Li₂He⁷⁺ as an isosceles triangle with an apex of 150°: a lower bound from the local energy of a combination of Slater functions

An electron moves around these fixed nuclei, with positions (x, y, z) in bohr:
  1: charge 2 at (−0.112, 0, 0)
  2: charge 3 at (0.017, 0.483, 0)
  3: charge 3 at (0.017, −0.483, 0)
E is the ground-state energy. In atomic units, without the constant repulsion between the nuclei, H = −∇²/2 + V, where V is the sum over the nuclei of −(charge)/(distance from the nucleus). Write Δ for ∇².
A variational calculation with many Gaussians gives E ≈ −13.202 (computed). The task is to prove a lower bound without a basis set.

Terms that are alike share a coefficient, and are written as sums:
  Σ is over all the nuclei
  Σ_A is over nucleus 1
  Σ_B is over nuclei 2 and 3
  Σ_K is over the pairs (1, 2) and (1, 3), 0.50 apart
  Σ_L is over the pair (2, 3), 0.97 apart
  Σ_T is over the triple (1, 2, 3)
Inside a sum, a, b and d are the electron's distances from the first, second and third nucleus. So |∇a| = 1 and Δa = 2/a, and c = ∇a·∇b is the cosine of the angle between the directions to the two nuclei. Also r² = x² + y² + z².

For a positive function P, which may have cusps but no kink across a surface, the local energy of φ = P is
  W = Hφ/φ = V − ΔP/(2P).
For any state ψ, integration by parts gives ⟨ψ|H − W|ψ⟩ = ∫|∇ψ − ψ∇φ/φ|²/2 ≥ 0, so E ≥ inf W (Barta's inequality). If P is a linear combination of fixed functions, W ≥ a given bound is one linear constraint on the coefficients for each point, so the best bound comes from linear programs, and needs no integrals. Only a few constraints are active. Adding a multiple of f to P changes W at the rate ((V − W)f − Δf/2)/P. The sum of these rates, weighted by the active constraints' Lagrange multipliers, is the rate at which the best bound starts to change, so it gives the coefficient's sign. The exception is an f that outgrows P far away, as a negative coefficient would then make P negative. Limits are for ε → 0⁺. Where W diverges, the constraint is that its leading coefficient is not negative, and the rates are those of that coefficient. The rates use the printed coefficients. Multipliers and optimized values are only computed. The multipliers add up to 1, apart from those where W diverges, and negligible ones are left out. “Proved” means that P > 0 and W ≥ the bound were verified for all configurations by interval arithmetic on boxes, with 1/r as a coordinate far away, and with each pole bounded through its coefficient. Proved bounds are rounded down, and the gaps and their percentages come from the bounds and E as printed.

Far away, W tends to −k²/2 if P falls off as exp(−kr), so the bound can only approach E if k ≤ √(−2E) ≈ 5.14. Start with equal orbitals on all the nuclei, P = Σ(exp(−4.4a)). At a nucleus, W has a pole with coefficient 4.4/P minus the charge. For one nucleus of each kind:
  nucleus 1: P ≈ 1.222, coefficient 1.601
  nucleus 2: P ≈ 1.125, coefficient 0.911
No pole is negative, and E ≥ −17.1 is proved, which leaves a gap of 3.9 to the computed E. W is lowest at (0, 0.25, 0), 0.23 from nucleus 2, which is constraint (1).

Each new term comes from a scan of simple ones, with exponents and constants sized from the variational calculation. Every candidate in turn is added, with all the coefficients roughly optimized, and is set aside if that fails or makes them very large. One of the rest is picked by how close its bound comes to the computed E, with a penalty for a long formula. The other candidates shown are sampled afterwards, favouring those that gain, but leaving out any that beat it or nearly tie. Pairs of the candidates shown are tried too, though some may be skipped. A pair is kept only if it looks clearly better than those tried that include the term picked and have no tiny coefficient. The search also tries dropping a term that it added earlier. These tries are reported only when they are adopted.

Round 1. About 80 candidates are tried for a term βf, including these:
  f = Σ_L(ab exp(−3a − 3b)), Δf = Σ_L((2a/b + 2b/a − 6a(2 + c) − 6b(2 + c) + 2c + 18ab(1 + c)) exp(−3a − 3b)).
  f = Σ_K((b² − a²) exp(−15b)), Δf = Σ_K((30a²/b − 90b − 225a² + 60ac + 225b²) exp(−15b)).
  f = Σ_K((b² − a²) exp(−6b)), Δf = Σ_K((12a²/b − 36b − 36a² + 24ac + 36b²) exp(−6b)).
  f = Σ_K(exp(−2.2a − 2.2b)), Δf = Σ_K((−4.4/a − 4.4/b + 9.68(1 + c)) exp(−2.2a − 2.2b)).
  f = Σ_K(exp(−4.4a − 2.2b)), Δf = Σ_K((−8.8/a − 4.4/b + 4.84(5 + 4c)) exp(−4.4a − 2.2b)).
With all the coefficients optimized again:
  f | rate at (1) | best β | bound
  Σ_L(ab exp(−3a − 3b)) | −0.063 | −3.2 | −16.9
  Σ_K((b² − a²) exp(−15b)) | 0.68 | 0.34 | −16.8
  Σ_K((b² − a²) exp(−6b)) | 2.0 | 0.91 | −15.5
  Σ_K(exp(−2.2a − 2.2b)) | 3.8 | 2.7 | −14.4
  Σ_K(exp(−4.4a − 2.2b)) | 3.1 | 0.47 | −16.3
Keep Σ_K(exp(−2.2a − 2.2b)), so that P = Σ(exp(−4.4a)) + β Σ_K(exp(−2.2a − 2.2b)).
With β = 2.6, E ≥ −14.45 is proved, which leaves a gap of 1.2.
At the optimum, the active constraints are:
  (1) (0.29, 0, 0), 0.40 from nucleus 1: multiplier 1
  (2) (0.017 + ε, 0.483, 0), on nucleus 2: the coefficient of 1/ε in W, multiplier 1.2

Round 2. About 80 candidates are tried for a term γf, including these:
  f = Σ_B(a exp(−4.4a)), Δf = Σ_B((2/a − 17.6 + 19.36a) exp(−4.4a)). It outgrows P far away, so γ ≥ 0.
  f = Σ_K(exp(−0.88a − 3.52b)), Δf = Σ_K((−1.76/a − 7.04/b + 0.7744(17 + 8c)) exp(−0.88a − 3.52b)).
  f = Σ_L(exp(−2.2a − 2.2b)), Δf = Σ_L((−4.4/a − 4.4/b + 9.68(1 + c)) exp(−2.2a − 2.2b)).
  f = Σ_K(ab exp(−7.5a − 7.5b)), Δf = Σ_K((2a/b + 2b/a − 15a(2 + c) − 15b(2 + c) + 2c + 112.5ab(1 + c)) exp(−7.5a − 7.5b)).
With all the coefficients optimized again:
  f | rates at (1), (2) | weighted sum | best γ | bound
  Σ_B(a exp(−4.4a)) | 0.16, −0.50 | −0.44 | no gain (meaning under about 1% of what is left to gain)
  Σ_K(exp(−0.88a − 3.52b)) | −0.19, 0.13 | −0.034 | no gain
  Σ_L(exp(−2.2a − 2.2b)) | 0.38, −0.046 | 0.32 | 2.7 | −13.78
  Σ_K(ab exp(−7.5a − 7.5b)) | −0.0058, −0.0056 | −0.013 | −13 | −14.35
Keep Σ_L(exp(−2.2a − 2.2b)), so that P = Σ(exp(−4.4a)) + β Σ_K(exp(−2.2a − 2.2b)) + γ Σ_L(exp(−2.2a − 2.2b)).
With γ = 3 and β = 1.6, E ≥ −13.8 is proved, which leaves a gap of 0.60.
At the optimum, the active constraint is:
  (1) (−0.08, 0.41, 0.12), 0.17 from nucleus 2: multiplier 1

Round 3. About 80 candidates are tried for a term δf, including these:
  f = x² exp(−6√(0.5 + r²)), Δf = (2 + 36r²x²/(0.5 + r²) + 6r²x²/((0.5 + r²)√(0.5 + r²)) − 42x²/√(0.5 + r²)) exp(−6√(0.5 + r²)).
  f = Σ_L(ab exp(−3a − 3b)).
  f = Σ_A(exp(−4.4a)), Δf = Σ_A((19.36 − 8.8/a) exp(−4.4a)).
  f = Σ_L(exp(−3a − 3b)), Δf = Σ_L((−6/a − 6/b + 18 + 18c) exp(−3a − 3b)).
  f = Σ_B(a² exp(−6a)), Δf = Σ_B((6 − 36a + 36a²) exp(−6a)).
  f = Σ_K((a − b) exp(−4.4a)), Δf = Σ_K((2/a − 2/b − 17.6 + 8.8b/a + 19.36a − 19.36b + 8.8c) exp(−4.4a)).
  f = x² exp(−4.4√(0.5 + r²))/(0.5 + r²), Δf = (2/(0.5 + r²) − 30.8x²/((0.5 + r²)√(0.5 + r²)) − 14x²/(0.5 + r²)² + 19.36r²x²/(0.5 + r²)² + 22r²x²/((0.5 + r²)²√(0.5 + r²)) + 8r²x²/(0.5 + r²)³) exp(−4.4√(0.5 + r²)).
With all the coefficients optimized again:
  f | rate at (1) | best δ | bound
  x² exp(−6√(0.5 + r²)) | −0.0046 | −14 | −13.73
  Σ_L(ab exp(−3a − 3b)) | −0.068 | −6.1 | −13.64
  Σ_A(exp(−4.4a)) | −1.2 | −0.18 | −13.64
  Σ_L(exp(−3a − 3b)) | 0.069 | 2.4 | −13.72
  Σ_B(a² exp(−6a)) | −0.23 | −1.2 | −13.65
  Σ_K((a − b) exp(−4.4a)) | 1.1 | 0.26 | −13.57
  x² exp(−4.4√(0.5 + r²))/(0.5 + r²) | −0.025 | −3.0 | −13.73
Keep Σ_K((a − b) exp(−4.4a)), so that P = Σ(exp(−4.4a)) + β Σ_K(exp(−2.2a − 2.2b)) + γ Σ_L(exp(−2.2a − 2.2b)) + δ Σ_K((a − b) exp(−4.4a)).
With δ = 0.26, γ = 3 and β = 1.67, E ≥ −13.58 is proved, which leaves a gap of 0.38.
At the optimum, the active constraints are:
  (1) (−0.09, 0, 0.26), 0.26 from nucleus 1: multiplier 0.76
  (2) (0, 0.47, 0.15), 0.15 from nucleus 2: multiplier 0.24

Round 4. So far k = 4.4. Try other values in P = Σ(exp(−ka)) + β Σ_K(exp(−0.5ka − 0.5kb)) + γ Σ_L(exp(−0.5ka − 0.5kb)) + δ Σ_K((a − b) exp(−ka)), optimizing the coefficients for each:
  k = 3.6: −16.03
  k = 4.1: −14.26
  k = 4.4: −13.57
  k = 4.8: −13.91
  k = 5.1: −14.66
So k stays at 4.4.

Round 5. About 80 candidates are tried for a term ηf, including these:
  f = Σ_A(exp(−4.4a)/(0.3 + a)), Δf = Σ_A((−8.8/(a(0.3 + a)) + 19.36/(0.3 + a) − 2/(a(0.3 + a)²) + 8.8/(0.3 + a)² + 2/(0.3 + a)³) exp(−4.4a)).
  f = Σ_T(abd exp(−1.5a − 1.5b − 1.5d)).
  f = Σ_L(exp(−2.2a − 2.2b)/(a + b)), Δf = Σ_L((−4.4/(a(a + b)) − 4.4/(b(a + b)) + 9.68(1 + c)/(a + b) − 2/(a(a + b)²) − 2/(b(a + b)²) + 8.8(1 + c)/(a + b)² + 4(1 + c)/(a + b)³) exp(−2.2a − 2.2b)).
  f = Σ_K(exp(−7.5a − 7.5b)), Δf = Σ_K((−15/a − 15/b + 112.5(1 + c)) exp(−7.5a − 7.5b)).
With all the coefficients optimized again:
  f | rates at (1), (2) | weighted sum | best η | bound
  Σ_A(exp(−4.4a)/(0.3 + a)) | −0.84, −1.9 | −1.1 | −0.033 | −13.54
  Σ_T(abd exp(−1.5a − 1.5b − 1.5d)) | −0.063, −0.18 | −0.091 | no gain
  Σ_L(exp(−2.2a − 2.2b)/(a + b)) | 0.061, −0.044 | 0.036 | no gain
  Σ_K(exp(−7.5a − 7.5b)) | −0.15, −0.086 | −0.13 | −0.48 | −13.51
Keep Σ_K(exp(−7.5a − 7.5b)), so that P = Σ(exp(−4.4a)) + β Σ_K(exp(−2.2a − 2.2b)) + γ Σ_L(exp(−2.2a − 2.2b)) + δ Σ_K((a − b) exp(−4.4a)) + η Σ_K(exp(−7.5a − 7.5b)).
With η = −0.5, δ = 0.3, γ = 2.6 and β = 1.7, E ≥ −13.52 is proved, which leaves a gap of 0.32.
At the optimum, the active constraints are:
  (1) (−0.05, 0, 0.27), 0.28 from nucleus 1: multiplier 0.52
  (2) (−0.35, 0, 0), 0.24 from nucleus 1: multiplier 0.26
  (3) (−0.07, 0.41, 0), 0.11 from nucleus 2: multiplier 0.22

Round 6. About 80 candidates are tried for a term ζf, including these:
  f = Σ_T((a + b + d) exp(−1.5a − 1.5b − 1.5d)).
  f = Σ_K((b − a) exp(−4.4b)), Δf = Σ_K((−2/a + 2/b − 17.6 + 8.8a/b − 19.36a + 19.36b + 8.8c) exp(−4.4b)).
  f = Σ_K(exp(−2.2a − 2.2b)/(a + b)), Δf = Σ_K((−4.4/(a(a + b)) − 4.4/(b(a + b)) + 9.68(1 + c)/(a + b) − 2/(a(a + b)²) − 2/(b(a + b)²) + 8.8(1 + c)/(a + b)² + 4(1 + c)/(a + b)³) exp(−2.2a − 2.2b)).
  f = Σ_B(a² exp(−6a)).
  f = Σ_B(a² exp(−15a)), Δf = Σ_B((6 − 90a + 225a²) exp(−15a)).
With all the coefficients optimized again:
  f | rates at (1), (2), (3) | weighted sum | best ζ | bound
  Σ_T((a + b + d) exp(−1.5a − 1.5b − 1.5d)) | 0.14, 0.13, −1.1 | −0.14 | −0.29 | −13.49
  Σ_K((b − a) exp(−4.4b)) | 0.36, 0.20, −0.56 | 0.12 | 0.17 | −13.50
  Σ_K(exp(−2.2a − 2.2b)/(a + b)) | −1.58, −1.85, 6.08 | 0.035 | no gain
  Σ_B(a² exp(−6a)) | 0.0031, −0.022, −0.49 | −0.11 | −1.4 | −13.42
  Σ_B(a² exp(−15a)) | −0.0056, −0.0038, 0.042 | 0.0053 | no gain
Keep Σ_B(a² exp(−6a)), so that P = Σ(exp(−4.4a)) + β Σ_K(exp(−2.2a − 2.2b)) + γ Σ_L(exp(−2.2a − 2.2b)) + δ Σ_K((a − b) exp(−4.4a)) + η Σ_K(exp(−7.5a − 7.5b)) + ζ Σ_B(a² exp(−6a)).
With ζ = −1.4, η = −0.9, δ = 0.27, γ = 3.3 and β = 1.68, E ≥ −13.43 is proved, which leaves a gap of 0.23.

So far, P = Σ(exp(−4.4a)) + 1.68 Σ_K(exp(−2.2a − 2.2b)) + 3.3 Σ_L(exp(−2.2a − 2.2b)) + 0.27 Σ_K((a − b) exp(−4.4a)) − 0.9 Σ_K(exp(−7.5a − 7.5b)) − 1.4 Σ_B(a² exp(−6a))
gives E ≥ −13.43. The gap is 1.7% of the binding energy, −E.

The search went further. Those steps are left out, as each gained little or was not proved, but they did lead to a better bound. The best one proved is E ≥ −13.396, which leaves a gap of 0.19, and comes from
  P = Σ(exp(−4.4a)) + 1.63 Σ_K(exp(−2.2a − 2.2b)) + 3.63 Σ_L(exp(−2.2a − 2.2b)) + 0.27 Σ_K((a − b) exp(−4.4a)) − 0.8 Σ_K(exp(−7.5a − 7.5b)) − 1.2 Σ_B(a² exp(−6a)) − 4x exp(−6√(0.5 + r²)).